Consistent marginals for a spin-(½, ½, 1, ½) Heisenberg strip with four sites, one triangle and three squares per cell

Each cell n ∈ ℤ has spins aₙ, bₙ, cₙ and dₙ of lengths ½, ½, 1 and ½ (ħ = 1), and

H = Σₙ [aₙ·bₙ + bₙ·cₙ + aₙ·cₙ + bₙ·aₙ₊₁ + cₙ·bₙ₊₁ + cₙ·dₙ + dₙ·aₙ₊₁].

Bound the ground-state energy per cell, e, by requiring a cluster's density matrix to look translation invariant.

Gaps and percentages come from the printed, rounded numbers, unless stated otherwise.

On the consecutive sites c₁, d₁, a₂, b₂, c₂, d₂, a₃, b₃ (written c₁…b₃), sharing each term equally among its copies gives

K = (1/2) (a₂·b₂ + a₃·b₃ + c₁·b₂ + c₂·b₃ + c₁·d₁ + c₂·d₂ + d₁·a₂ + d₂·a₃) + b₂·c₂ + a₂·c₂ + b₂·a₃,

whose translates add up to H. The lowest sectors of K begin at −3.7024 for total spin 0 (19 multiplets), −3.544 for 1 (43) and −2.782 for 2 (40). So e ≥ −3.703 (bounds are verified and rounded outwards). Averaged over translations, the true state has the same reduced density matrix (marginal) on c₁…b₂ and c₂…b₃, and minimizing ⟨K⟩ under that condition raises the bound to −3.277. To see what matters, each row below requires one more operator to have the same mean on all its copies in the cluster. Each was picked for its gain and simplicity, from up to 13 tried at that step.

operator | copies' means in the previous optimal density matrix | e ≥ | part of the full gain so far | lost if only this row is dropped (from unrounded values)
aₙ·bₙ | 0.20, −0.42 | −3.332 | 87% | 51%
cₙ·bₙ₊₁ | −0.44, −0.67 | −3.318 | 90% | 2%
dₙ·aₙ₊₁ | −0.13, −0.36 | −3.289 | 97% | 8%
dₙ·bₙ₊₁ | 0.158, 0.190 | −3.283 | 99% | 2%

The multipliers of these conditions add terms that cancel between translates. Rounded, they give the certificate

K′ = a₂·b₂ + b₂·c₂ + a₂·c₂ + b₂·a₃ + 0.6 c₁·b₂ + 0.4 c₂·b₃ + 0.5 c₁·d₁ + 0.5 c₂·d₂ + 0.9 d₁·a₂ + 0.1 d₂·a₃ − 0.4 d₁·b₂ + 0.4 d₂·b₃.

The lowest sectors of K′ begin at −3.249 for total spin 0, −3.2882 for 1 and −2.833 for 2. So e ≥ −3.289. The last row's −3.283 uses the multipliers before rounding, and the full −3.277 uses all the conditions, in separate certificates.

Matrix-product states of bond dimension χ give e ≤ −2.500 (χ = 2), −2.854 (χ = 4), −2.990 (χ = 8), −3.045 (χ = 16) and −3.059 (χ = 32). The best product state found has −2.069, so the correlation energy is about 0.990. The table's three lower bounds impose no condition, equal means for the terms of H, and equal marginals. The gap from the third to −3.059 is given relative to the correlation energy.

best cluster tried of each length | states | no condition | terms of H | marginals | gap | time
b₁…c₂ | 144 | −3.625 | −3.490 | −3.490 | 44% | 0.2 s
c₁…a₃ | 288 | −3.482 | −3.381 | −3.380 | 32% | 0.2 s
c₁…b₃ | 576 | −3.703 | −3.288 | −3.277 | 22% | 0.2 s
a₁…a₃ | 1152 | −3.335 | −3.251 | −3.228 | 17% | 0.5 s
d₁…a₄ | 2304 | −3.342 | −3.238 | −3.201 | 14% | 1 s
d₁…b₄ | 4608 | −3.514 | −3.226 | −3.185 | 13% | 6 s

Hence −3.185 ≤ e ≤ −3.059. The lower bound comes from the marginals on d₁…b₄, by a separate certificate that is not printed. On d₁…b₄, operators outside H close 25% of the gap left at −3.226.

uncertified mean | optimum on 8 spins | on 11 | trial state
aₙ·bₙ | −0.011 | −0.064 | −0.088
bₙ·cₙ | −0.330 | −0.318 | −0.378
aₙ·cₙ | −0.776 | −0.618 | −0.484
bₙ·aₙ₊₁ | −0.503 | −0.385 | −0.336
cₙ·bₙ₊₁ | −0.545 | −0.663 | −0.645
cₙ·dₙ | −0.872 | −0.871 | −0.843
dₙ·aₙ₊₁ | −0.239 | −0.265 | −0.286
dₙ·bₙ₊₁ | 0.166 | 0.185 | 0.182

The optimum has entropy 1.88 bits on c₁…b₃ but 2.69 on c₁…b₂, a drop that no translation-invariant state can have. On d₁…b₄ the drop is 1.7 bits.